A ring of 24 squares around 1/10 of a flux quantum

· · A B · · · ·
· C D E · · · ·
· F G H I J K ·
· L ○ ○ M N O P
Q R S T U V · ·
· · W X · · · ·

A flux f = 1/10 threads the hole ○, and the lettered unit squares are field-free, with Neumann walls. Bound the lowest eigenvalue λ₁ of the continuum magnetic Laplacian.

Bounds, including those on the difference between two levels, are rounded outwards (lower ones down, upper ones up). Gaps and that difference come from the printed bounds.

For an upper bound, let ψ have constant modulus, and let its phase change only across the strips from the hole to the outside: L of length 1; SW and TX of length 2; ADG and BEH of length 3; MNOP of length 4. They add like resistors, to Σ1/length = 35/12, so λ₁ ≤ (π/5)²/(24×35/12) ≤ 0.00564.

From below, split ψ into its means on the squares and a remainder, which costs at least π². That gives 1/λ₁ ≤ 1/a + 1/π², where a is the lowest level of the squares' graph Laplacian, with the phase π/5 on RS. Less 0.00196, that matrix has these Gaussian pivots:

square | neighbours | diagonal | pivot
A | B D | 1.99804 | 1.998
B | A E | 1.99804 | 1.498
C | D F | 1.99804 | 1.998
D | A C E G | 3.99804 | 2.830
E | B D H | 2.99804 | 1.701
F | C G L | 2.99804 | 2.376
G | D F H | 2.99804 | 1.865
H | E G I | 2.99804 | 1.425
I | H J M | 2.99804 | 2.296
J | I K N | 2.99804 | 2.563
K | J O | 1.99804 | 1.608
L | F R | 1.99804 | 1.247
M | I N U | 2.99804 | 2.450
N | J M O V | 3.99804 | 2.903
O | K N P | 2.99804 | 1.789
P | O | 0.99804 | 0.439
Q | R | 0.99804 | 0.998
R | L Q S | 2.99804 | 1.174
S | R T W | 2.99804 | 2.146
T | S U X | 2.99804 | 2.532
U | M T V | 2.99804 | 1.980
V | N U | 1.99804 | 0.474
W | S X | 1.99804 | 1.345
X | T W | 1.99804 | 2.6×10⁻⁵

All 24 are positive, so a > 0.00196 and λ₁ ≥ 0.00195. On Crouzeix–Raviart triangles of diameter h:

h | edges | Liu's bound | linear Ritz | gap/Ritz | time
1 | 161 | 0.00217 | 0.00283 | 23% | 30 ms
1/2 | 610 | 0.00234 | 0.00261 | 10% | 60 ms
1/4 | 2372 | 0.00241 | 0.00253 | 4.7% | 0.1 s
1/8 | 9352 | 0.002448 | 0.002491 | 1.7% | 0.5 s

Given Liu's bound on a higher level, Lehmann–Goerisch with quartic elements encloses two.

f | graph bound | given | λ₁ | λ₂ | strips' bound
1/10 | 0.00195 | λ₃ ≥ 0.23 | 0.002469 to 0.002470 | 0.1632 to 0.1634 | π²/1750 ≤ 0.00564
1/5 | 0.00774 | λ₃ ≥ 0.245 | 0.009755 to 0.009757 | 0.1399 to 0.1400 | 2π²/875 ≤ 0.0226
3/10 | 0.0169 | λ₃ ≥ 0.258 | 0.02141 to 0.02142 | 0.1143 to 0.1145 | 9π²/1750 ≤ 0.0508
2/5 | 0.0286 | λ₃ ≥ 0.267 | 0.03605 to 0.03606 | 0.09076 to 0.09078 | 8π²/875 ≤ 0.0903
9/20 | 0.0340 | λ₃ ≥ 0.269 | 0.04285 to 0.04286 | 0.08164 to 0.08166 | 81π²/7000 ≤ 0.115
1/2 | 0.0366 | λ₃ ≥ 0.269 | 0.04603 to 0.04605 | 0.07768 to 0.07770 | π²/70 ≤ 0.141

At f = 1/2 they avoid crossing by 0.0316 to 0.0317, and the lower quartic state has these probabilities, in percent and uncertified:

   ·    ·  4.8  5.0    ·    ·    ·    ·
   ·  3.4  4.2  4.9    ·    ·    ·    ·
   ·  2.3  3.6  5.0  6.1  7.1  7.8    ·
   ·  0.5    ○    ○  5.6  6.7  7.8  8.5
<0.1  0.1  0.8  2.3  4.5  6.0    ·    ·
   ·    ·  1.2  1.8    ·    ·    ·    ·